Choosing moments to bound the energy of a six-site piece of the triangular lattice in the Hubbard model

The sites, with one orbital each, lie on a triangular grid:

 1       2
   3   4   5
 6

The six nearest-neighbour bonds are 3–4–5, 1–3, 2–4, 2–5 and 3–6. The Hamiltonian is H = −t Σ hᵢⱼ + U Σ nᵢ↑nᵢ↓, where hᵢⱼ = Σσ (c†ᵢσ cⱼσ + h.c.) hops along a bond. Here t = 1 and U = 4, so energies are in units of t.

E₀ is the lowest energy of this finite lattice model with five electrons. Which of nine families of constraints raise a lower bound on it most cheaply?

Bounds are rounded outwards (lower ones down, upper ones up), and in the table of candidates, shares between 1.5% and 2% are rounded down. Unless stated otherwise, gaps and percentages come from the printed numbers.

The one-electron levels are −2.278, −1.317, 0, 0.705, 1 and 1.891, so five free electrons leave an open shell, with one in the orbital at 0, at a total of −7.19. With the interaction, the best determinant found gives E₀ ≤ −3.9820, and a Lanczos vector of spin 1/2 over 300 determinants gives E₀ ≤ −4.7195. Their difference, 0.7375, serves as the correlation energy.

A ground state chosen with total Sᶻ = ½ makes the matrix ⟨A†B⟩ positive semidefinite for A, B in any list of operators, and has ⟨A†(Σnᵢ − 5)⟩ = ⟨A†(Sᶻ − ½)⟩ = 0, so the least ⟨H⟩ under these conditions is a lower bound. The first list has 1, cᵢσ, nᵢ, nᵢ↑nᵢ↓, cᵢ↑cᵢ↓, the spins Sᵢ and their adjoints. Averaging over the four permutations of the sites that preserve H leaves 110 unknown moments, and the bound is −7.1913. No state has the optimal moments found. They make site 3 empty, single and double with probabilities p₀ = 0.000, p₁ = 1.000 and p₂ = 0.000, for which Cauchy–Schwarz limits √(⟨h₁₃⟩² + ⟨h₃₄⟩² + ⟨h₃₆⟩²) to √(8p₁)(√p₀ + √p₂) = 0.00, yet they have √(1.321² + 0.705² + 1.321²) = 2.00.

At site 3 the equations of motion are
  [c₃↑, H] = −c₁↑ − c₄↑ − c₆↑ + 4n₃↓c₃↑,
  [n₃↓c₃↑, H] = 4n₃↓c₃↑ − (n₃↓c₁↑ − S⁻₃c₁↓ + c†₁↓c₃↑c₃↓) − (n₃↓c₄↑ − S⁻₃c₄↓ + c†₄↓c₃↑c₃↓) − (n₃↓c₆↑ − S⁻₃c₆↓ + c†₆↓c₃↑c₃↓).
They suggest some of these nine candidates, each taken together with adjoints, spin-rotated images and i ↔ j:
- Hubbard operators: nᵢ↓cᵢ↑ on the 6 sites
- bond hops: c†ᵢσ cⱼσ′ on the 6 bonds
- spin-dressed electrons: Sᶻᵢcⱼ↑ + S⁻ᵢcⱼ↓ on the 6 bonds
- pair-dressed holes: c†ⱼ↓cᵢ↑cᵢ↓ on the 6 bonds
- spin-3/2 operators: S⁺ᵢcⱼ↓ on the 6 bonds
- assisted hops: Σσ (nᵢ,−σ − ½)c†ᵢσ cⱼσ on the 6 bonds
- distant spin dressings: Sᶻᵢcₖ↑ + S⁻ᵢcₖ↓ on the 5 pairs i, k two bonds apart
- distant pair dressings: c†ₖ↓cᵢ↑cᵢ↓ on the 5 pairs i, k two bonds apart
- three-site operators: the spin-½ parts of c†cc, one factor per site, on the 6 connected triples

Each round tries every candidate left. The table gives the share of the remaining gap that it closes, and in brackets the moments that it adds. Of those that close at least 2% and a third of the round's largest share, the best per added moment is kept. A row ends when its family is kept. We stop after six rounds. Figures for sets whose bounds aren't printed use unrounded values.

candidate | round 1 | round 2 | round 3 | round 4 | round 5 | round 6
Hubbard operators | 88% (44)
bond hops | 85% (148) | 37% (134) | 19% (102) | 4% (92) | 7% (69) | 29% (51)
spin-dressed electrons | 0% (114) | 73% (127)
pair-dressed holes | 60% (90) | 24% (114) | 34% (156) | 24% (183) | 27% (215)
spin-3/2 operators | 0% (154) | 5% (170) | 51% (145)
assisted hops | 63% (139) | 16% (114) | 10% (108) | 4% (98) | 4% (95) | 23% (77)
distant spin dressings | 0% (78) | 38% (89) | 44% (155) | 31% (169)
distant pair dressings | 8% (66) | 6% (86) | 11% (144) | 8% (168) | 8% (176) | 33% (164)
three-site operators | 1.5% (396) | 16% (488) | 64% (610) | 52% (678) | 56% (738) | 62% (677)

round | added | moments | largest block | seconds for the kept set | E₀ ≥ | gap/correlation energy
1 | Hubbard operators | 154 | 11 | 0.07 | −5.0200 | 41%
2 | spin-dressed electrons | 281 | 15 | 0.2 | −4.8018 | 11%
3 | spin-3/2 operators | 426 | 22 | 0.4 | −4.7600 | 5.5%
4 | distant spin dressings | 595 | 27 | 0.8 | −4.7473 | 3.8%
5 | pair-dressed holes | 810 | 34 | 1.1 | −4.7397 | 2.7%
6 | bond hops | 861 | 34 | 1.4 | −4.7339 | 2.0%

The spin-dressed electrons work together with the Hubbard operators: they raise the bound by under 0.001 in round 1, but by 0.2182 in round 2. Once the Hubbard operators are in, the gain from bond hops falls from 2.109 to 0.111. Leaving one family out of the final set multiplies its gap by 9.7 (Hubbard operators), 5.2 (spin-dressed electrons), 1.41 (spin-3/2 operators), 1.70 (distant spin dressings), 1.80 (pair-dressed holes) and 1.40 (bond hops).

Here are some uncertified moments of the optima found, beside the symmetry-averaged trial state's. Spin correlations are left out where the energy needn't fix them yet.

moment | round 1 | round 2 | round 6 | trial state
⟨n₁⟩ | 0.953 | 0.949 | 0.961 | 0.964
⟨n₂⟩ | 0.746 | 0.726 | 0.716 | 0.714
⟨n₃⟩ | 0.840 | 0.929 | 0.944 | 0.949
⟨n₄⟩ | 0.763 | 0.720 | 0.701 | 0.695
⟨n₁↑n₁↓⟩ | 0.028 | 0.040 | 0.046 | 0.047
⟨n₂↑n₂↓⟩ | 0.049 | 0.050 | 0.051 | 0.051
⟨n₃↑n₃↓⟩ | 0.068 | 0.098 | 0.105 | 0.108
⟨n₄↑n₄↓⟩ | 0.059 | 0.059 | 0.059 | 0.060
⟨h₁₃⟩ | 1.008 | 0.998 | 0.994 | 0.998
⟨h₂₄⟩ | 1.050 | 1.070 | 1.096 | 1.107
⟨h₂₅⟩ | 1.247 | 1.250 | 1.259 | 1.263
⟨h₃₄⟩ | 0.771 | 0.758 | 0.715 | 0.694
⟨S₁·S₃⟩ | – | −0.320 | −0.320 | −0.327
⟨S₂·S₄⟩ | – | −0.171 | −0.171 | −0.173
⟨S₂·S₅⟩ | – | −0.283 | −0.274 | −0.272
⟨S₃·S₄⟩ | – | −0.089 | −0.076 | −0.070

The mean occupations per one-electron orbital, each rounded on its own, are:

level | round 1 | round 2 | round 6 | trial state
−2.278 | 1.904 | 1.876 | 1.874 | 1.875
−1.317 | 1.665 | 1.737 | 1.753 | 1.758
0.000 | 0.966 | 0.994 | 0.999 | 1.000
0.705 | 0.312 | 0.198 | 0.175 | 0.169
1.000 | 0.122 | 0.101 | 0.087 | 0.082
1.891 | 0.029 | 0.095 | 0.113 | 0.116

With the multipliers checked in interval arithmetic, the families kept give −4.7339 ≤ E₀ ≤ −4.7195. For other values of U, here is the bracket with the first list and Hubbard operators, and the share of it that one more family closes.

U | −8 | −2 | 1 | 2 | 8 | 16
E₀ ≤ | −19.359 | −9.459 | −6.338 | −5.660 | −3.771 | −3.091
E₀ ≥ | −20.401 | −9.616 | −6.365 | −5.766 | −4.296 | −3.756
bond hops | 31% | 52% | 20% | 26% | 36% | 25%
spin-dressed electrons | 33% | 37% | 69% | 74% | 71% | 73%
pair-dressed holes | 48% | 65% | 32% | 29% | 18% | 11%
spin-3/2 operators | 19% | 10% | 5% | 6% | 5% | 4%
assisted hops | 30% | 2% | 0.2% | 4% | 44% | 71%
distant spin dressings | 8% | 22% | 37% | 40% | 41% | 40%
distant pair dressings | 10% | 23% | 12% | 7% | 6% | 4%
three-site operators | 7% | 34% | 24% | 20% | 14% | 11%